Vibrational levels v = 0 to 6 of ⁴⁴Ca⁷⁹Br

The ²Σ⁺ state of ⁴⁴Ca⁷⁹Br, not rotating and with electron spin ignored, is modelled in cm⁻¹ on the whole line by

H = −0.8599 d²/dx² + V, V = 20960y² − 200y³ + 1000y⁴ − 400y⁵, y = 1 − e⁻ˣ < 1.

Here x = 1.2(r − 2.649) for a bond length r in Å, and the reduced mass 28.231 u gives the kinetic coefficient K = 0.8599. V was fitted to CCSD(T)/def2-TZVPP energies from 2.37 to 2.97 Å (rms error 1 cm⁻¹ about its unrounded minimum) and made to keep a single well outside that range; the rounded numbers define H.

Enclose the eigenvalues E₀ < … < E₆. Could a single Morse curve have these 7 levels? All claims are about this model, not about experiment.

Bounds, including derived ones and any figure marked "at least", are rounded outwards (lower ones down, upper ones up). Unless stated otherwise, widths and differences come from the printed numbers.

A lower bound on E₆ from a trial function needs one on E₇ first. The Morse curve M = 21000y² − 3 lies under V, since V − M ≈ 3 − 40y² − 200y³ + 1000y⁴ − 400y⁵ is never negative for y ≤ 1 (Sturm's theorem). Its levels, 268.7594(v + ½) − 0.8599(v + ½)² − 3, are lower bounds by the min–max principle: E₀ ≥ 131.1, E₁ ≥ 398.2, E₂ ≥ 663.5, E₃ ≥ 927.1, E₄ ≥ 1189.0, E₅ ≥ 1449.1, E₆ ≥ 1707.6 and E₇ ≥ 1964.3.

As trial functions take φ_v = exp(−(155.86 − v)x − 156.4e⁻ˣ) L_v^(311.72 − 2v)(312.8e⁻ˣ), with L a Laguerre polynomial. They are the eigenfunctions of a Morse curve close to 21034(y − 0.000256)², and their mean energies ε and variances σ² are rational. Kato's inequalities, ε − σ²/(β − ε) ≤ E_v ≤ ε + σ²/(ε − α) for E_(v−1) ≤ α < ε < β ≤ E_(v+1), pass each level's best bound so far to its neighbour. Going down, the first step is 1710.92895 − 2.331/(1964.3 − 1710.92895) for E₆. Going up from E₀ ≤ 134.0663, the first step is 400.94613 + 0.6424/266.87983 for E₁.

v | ε | σ² | lower | upper
0 | 134.06630 | 0.3098 | 134.0651 | 134.0663
1 | 400.94613 | 0.6424 | 400.9437 | 400.9486
2 | 666.20102 | 0.7385 | 666.1982 | 666.2039
3 | 929.82884 | 0.7294 | 929.8260 | 929.8317
4 | 1191.82748 | 0.8122 | 1191.8243 | 1191.8306
5 | 1452.19487 | 1.243 | 1452.1900 | 1452.1997
6 | 1710.92895 | 2.331 | 1710.9197 | 1710.9380

Lehmann's method uses all functions at once: if (H − λ)(H − 1964.3) is negative on a j-dimensional space, at least j levels lie between λ and 1964.3, and as at most 7 lie below that, E_(7−j) > λ. Take exp(−(149.86 + k)x − 156.4e⁻ˣ) for k = 0, …, N − 1, which span φ₀ to φ₆ at N = 7. With Ritz values from above, the widths for some of the levels, in parts per million of the fundamental (266.9 cm⁻¹), are as follows. The first row is the table above, and the others are taken before rounding. Only the first row's time includes optimizing the exponents.

functions | E₀ | E₁ | E₃ | E₄ | E₅ | E₆ | time
one each | 4.5 | 18 | 21 | 24 | 36 | 69 | 700 ms
N = 7 | <0.001 | 0.0023 | 0.74 | 2.6 | 7.1 | 31 | 9 ms
N = 11 | <0.001 | <0.001 | <0.001 | <0.001 | <0.001 | 0.043 | 20 ms
N = 15 | <0.001 | <0.001 | <0.001 | <0.001 | <0.001 | <0.001 | 10 ms

For v = 2 and 3, ε is provably below E_v (by up to 0.00017), so the mean alone would have been a false upper bound. The best of these enclosures for ⁴⁴Ca⁷⁹Br, rounded outwards, are:

v | E_v | E_v − 2E_(v−1) + E_(v−2)
0 | [134.06530, 134.06531] | –
1 | [400.94574, 400.94575] | –
2 | [666.20107, 666.20108] | [−1.62513, −1.62509]
3 | [929.82901, 929.82902] | [−1.62741, −1.62737]
4 | [1191.82735, 1191.82736] | [−1.62962, −1.62958]
5 | [1452.19387, 1452.19388] | [−1.63184, −1.63180]
6 | [1710.92644, 1710.92645] | [−1.63397, −1.63393]

A Morse spectrum has equal second differences, so these levels are not one. Extrapolating it from the lowest three gives 15E₂ − 24E₁ + 10E₀ for v = 6. That lies in [1710.97105, 1710.97154], and is too high by at least 0.044 cm⁻¹.

Gaps and ratios use the printed bounds unless stated. Intermediate decimals and uncertified values are each rounded from full precision.